Shooting with a truncated series for a quadratic-plus-sextic potential in three dimensions

(a) A particle in three dimensions has H = −∇² + V with V = r⁶/2 − r²/2 (ħ²/2m = 1). E₀ is its lowest energy with angular momentum ℓ = 1. Enclose E₀ with a few terms of a Taylor series.
(b) As in (a), with V = r⁶ − r²/2.
(c) As in (a), with V = 4r⁶ − r²/2.

(a) Writing ψ = rYf(r), with Y a spherical harmonic, makes f a radial function in 5 dimensions, with ∇²f = f″ + 4f′/r and weight r⁴.

Solve (H − E)Pφ = 0 by a series P = Σcₙrⁿ with c₀ = 1, and cut it off, leaving (H − E)Pφ = Rφ. If P > 0 and R ≥ 0, Barta's inequality gives E₀ ≥ E. If R ≤ 0 up to a first zero of P, then Pφ cut off there is a trial state, and E₀ ≤ E.

With E = 5 and φ = e^(−5r²/4), n(n + 3)cₙ = (5n − 5/2)cₙ₋₂ − (27/4)cₙ₋₄ + (1/2)cₙ₋₈. So c₂ = (15/2)/10 = 3/4 and c₄ = (105/8 − 27/4)/28 = 51/224. Stopping there,
  P = 51r⁴/224 + 3r²/4 + 1 > 0
  R = 51r¹⁰/448 + 3r⁸/8 − 929r⁶/896 + 537r⁴/448 = r⁴(r² − 3/2)²(51r²/448 + 179/336) + 247r⁸/1344 + 547r⁶/1792 ≥ 0
so E₀ ≥ 5.

With E = 15/2 and φ = e^(−5r²/4), n(n + 3)cₙ = (5n − 5)cₙ₋₂ − (27/4)cₙ₋₄ + (1/2)cₙ₋₈. So c₂ = 5/10 = 1/2, c₄ = (15/2 − 27/4)/28 = 3/112 and c₆ = (75/112 − 27/8)/54 = −101/2016. Stopping there,
  P(3) = 1 + 9/2 + 243/112 − 8181/224 < 0
  −R = 101r¹²/4032 − 3r¹⁰/224 − 527r⁸/896 + 5783r⁶/4032 = r⁶(r² − 3)²(101r²/4032 + 23/168) + r⁸/128 + 815r⁶/4032 ≥ 0 up to r = 3
so E₀ ≤ 15/2 = 7.5.

So 5.00 ≤ E₀ ≤ 7.50, a gap of 37% of the height above the bottom of the well (6.70). Numerically (uncertified) E₀ ≈ 6.506. On the same scale the lower bound misses it by 22%, and the upper by 15%.

(b) With E = 6 and φ = e^(−3r²/2), n(n + 3)cₙ = (6n − 3)cₙ₋₂ − (19/2)cₙ₋₄ + cₙ₋₈. So c₂ = 9/10 and c₄ = (189/10 − 19/2)/28 = 47/140. Stopping there,
  P = 47r⁴/140 + 9r²/10 + 1 > 0
  R = 47r¹⁰/140 + 9r⁸/10 − 613r⁶/280 + 177r⁴/70 = r⁴(r² − 1)²(47r²/140 + 11/7) + 173r⁶/280 + 67r⁴/70 ≥ 0
so E₀ ≥ 6.

With E = 17/2 and φ = e^(−5r²/4), n(n + 3)cₙ = (5n − 6)cₙ₋₂ − (27/4)cₙ₋₄ + cₙ₋₈. So c₂ = 4/10 = 2/5, c₄ = (28/5 − 27/4)/28 = −23/560 and c₆ = (−69/70 − 27/10)/54 = −43/630. Stopping there,
  P(2) = 1 + 8/5 − 23/35 − 1376/315 < 0
  −R = 43r¹²/630 + 23r¹⁰/560 − 241r⁸/280 + 601r⁶/576 = r⁶(r² − 2)²(43r²/630 + 953/5040) + (1/8)r⁶(r² − 317/210)² + 1567r⁶/705600 ≥ 0 up to r = 2
so E₀ ≤ 17/2 = 8.5.

So 6.00 ≤ E₀ ≤ 8.50, a gap of 31% of the height above the bottom of the well (8.09). Numerically (uncertified) E₀ ≈ 7.953. On the same scale the lower bound misses it by 24%, and the upper by 6.8%.

(c) With E = 10 and φ = e^(−9r²/4), n(n + 3)cₙ = (9n − 11/2)cₙ₋₂ − (83/4)cₙ₋₄ + 4cₙ₋₈. So c₂ = (25/2)/10 = 5/4 and c₄ = (305/8 − 83/4)/28 = 139/224. Stopping there,
  P = 139r⁴/224 + 5r²/4 + 1 > 0
  R = 139r¹⁰/56 + 5r⁸ − 7953r⁶/896 + 1863r⁴/448 = r⁴(r² − 2/3)²(139r²/56 + 349/42) + 2957r⁶/2688 + 5629r⁴/12096 ≥ 0
so E₀ ≥ 10.

With E = 13 and φ = e^(−7r²/4), n(n + 3)cₙ = (7n − 19/2)cₙ₋₂ − (51/4)cₙ₋₄ + 4cₙ₋₈. So c₂ = (9/2)/10 = 9/20, c₄ = (333/40 − 51/4)/28 = −177/1120 and c₆ = (−2301/448 − 459/80)/54 = −8119/40320. Stopping there,
  P(2) = 1 + 9/5 − 177/70 − 8119/630 < 0
  −R = 8119r¹²/10080 + 177r¹⁰/280 − 234791r⁸/53760 + 90007r⁶/26880 = (8119/10080)r⁸(r² − 1)² + (323/144)r⁶(r² − 6/5)² + 33947r⁸/161280 + 15923r⁶/134400 ≥ 0 up to r = 2
so E₀ ≤ 13.

So 10.0 ≤ E₀ ≤ 13.0, a gap of 26% of the height above the bottom of the well (11.7). Numerically (uncertified) E₀ ≈ 11.61. On the same scale the lower bound misses it by 14%, and the upper by 12%.